Which solvable potential comes closest to a donor with a Gaussian central cell in two dimensions?

In the continuum in two dimensions, H = −½∇² + V(r) in atomic units, with V(r) = −1/r − 2e^(−0.25r²). With n radial nodes, bound the levels (n = 0, m = 0), (n = 1, m = 0), (n = 1, |m| = 1) and (n = 2, m = 0) by pointwise comparison with solvable potentials. Errors, in brackets, are relative to the binding energy.

Bounds are rounded outwards (lower ones down, upper ones up). Errors and the gap come from the printed numbers.

Let U be V plus the centrifugal term. If U − W ≥ c everywhere, min–max puts each level above c plus W's level, and U − W ≤ c puts it below. Each c is proved in interval arithmetic, for rounded parameters. Only some of the forms tried are listed. On each side the last is the best, leaving aside any that barely improves on a simpler one. Errors are measured from the middle of the node count's interval.

For n = 0, m = 0, U = −1/r − 2e^(−0.25r²) − 0.125/r², and a validated node count gives −3.851 < E < −3.850.
- The Coulomb form, W = ½[s(s − 1)/r² − b/r], has the level ½[−b²/(2n + 2s)²]. With s = 0.5 and b = 2.03: W = −0.125/r² − 1.015/r and U − W ≥ −1.909, tightest at r ≈ 0.25. Adding ½[−(2.03/1)²] ≈ −2.060 gives E ≥ −3.97 (3.1%).
- From below, the search found no gain from moving s away from 0.5 in the Coulomb form.
- The oscillator form, W = ½[s(s − 1)/r² + b²r²], has the level ½[b(4n + 2s + 1)]. With s = 0.5 and b = 1.82: W = −0.125/r² + 1.6562r² and U − W ≤ −4.002, tightest at r ≈ 0.74. Adding ½[1.82·2] ≈ 1.820 gives E ≤ −2.18 (43%).
- The Pöschl–Teller form, W = ½[α²s(s − 1)/sinh²(αr) − α²b(b + 1) sech²(αr)], has the level ½[−α²(b − s − 2n)²] if b > s + 2n. With α = 0.97, s = 0.5 and b = 2.76: W = −0.1176125/sinh²(0.97r) − 4.88214192 sech²(0.97r) and U − W ≤ 0.014, tightest at r ≈ 0.57 and ∞. Adding ½[−(0.97·2.26)²] ≈ −2.403 gives E ≤ −2.38 (38%).
- From above, the search found no gain from moving s away from 0.5 in the oscillator form.
The gap is 41%. This is how far the two best curves lie from U:
r | 0.051 | 0.16 | 0.39 | 0.77 | 1.3
probability inside r | 2% | 15% | 50% | 85% | 98%
Coulomb, below | 0.20 | 0.02 | 0.02 | 0.20 | 0.61
Pöschl–Teller, above | 16.79 | 3.52 | 0.30 | 0.15 | 0.78

For n = 1, m = 0, U = −1/r − 2e^(−0.25r²) − 0.125/r², and a validated node count gives −0.9052 < E < −0.9051.
- Coulomb, with s = 0.5 and b = 4.03: W = −0.125/r² − 2.015/r and U − W ≥ −0.5554, tightest at r ≈ 1.1. Adding ½[−(4.03/3)²] ≈ −0.9023 gives E ≥ −1.458 (61%).
- Kratzer, with s = 1.36 and b = 5.71: W = 0.2448/r² − 2.855/r and U − W ≤ 0.4091, tightest at r ≈ 0.41 and 3.7. Adding ½[−(5.71/4.72)²] ≈ −0.7317 gives E ≤ −0.322 (64%).
- Pöschl–Teller, with α = 0.53, s = 0.5 and b = 4.32: W = −0.0351125/sinh²(0.53r) − 3.22787808 sech²(0.53r) and U − W ≤ 0.0013, tightest at r ≈ 1.6 and ∞. Adding ½[−(0.53·1.82)²] ≈ −0.4652 gives E ≤ −0.463 (49%).

For n = 1, |m| = 1, U = −1/r − 2e^(−0.25r²) + 0.375/r², and a validated node count gives −0.1930 < E < −0.1929.
- Pöschl–Teller, with α = 0.58, s = 1.27 and b = 3.86: W = 0.05767578/sinh²(0.58r) − 3.15536472 sech²(0.58r) and U − W ≥ −0.1516, tightest at r ≈ 0.45, 2.4 and 5.0. Adding ½[−(0.58·0.59)²] ≈ −0.0586 gives E ≥ −0.211 (9.4%).
- Coulomb, with s = 1.5 and b = 2: W = 0.375/r² − 1/r and U − W ≤ 0, tightest at r = ∞. Adding ½[−(2/5)²] ≈ −0.0800 gives E ≤ −0.080 (59%).
- Kratzer, with s = 1.79 and b = 5.5: W = 0.70705/r² − 2.75/r and U − W ≤ 0.3836, tightest at r ≈ 0.39 and 3.7. Adding ½[−(5.5/5.58)²] ≈ −0.4858 gives E ≤ −0.102 (47%).
- The Eckart form, W = ½[s(s − 1)α²/sinh²(αr) − bα coth(αr)], has the level ½[−b²/(2n + 2s)² − α²(n + s)²] if b > 2α(n + s)². With α = 0.26, s = 2.2 and b = 8.57: W = 0.089232/sinh²(0.26r) − 1.1141 coth(0.26r) and U − W ≤ 1.1156, tightest at r ≈ 0.63, 3.7 and ∞. Adding ½[−(8.57/6.4)² − 0.832²] ≈ −1.2427 gives E ≤ −0.127 (34%).

For n = 2, m = 0, U = −1/r − 2e^(−0.25r²) − 0.125/r², and a validated node count gives −0.1437 < E < −0.1436.
- The search found no useful lower bound of this kind.
- Coulomb, with s = 0.5 and b = 2: W = −0.125/r² − 1/r and U − W ≤ 0, tightest at r = ∞. Adding ½[−(2/5)²] ≈ −0.0800 gives E ≤ −0.080 (44%).

By these comparisons, the step from (n = 0, m = 0) up to (n = 1, m = 0) is between 0.9 and 3.6.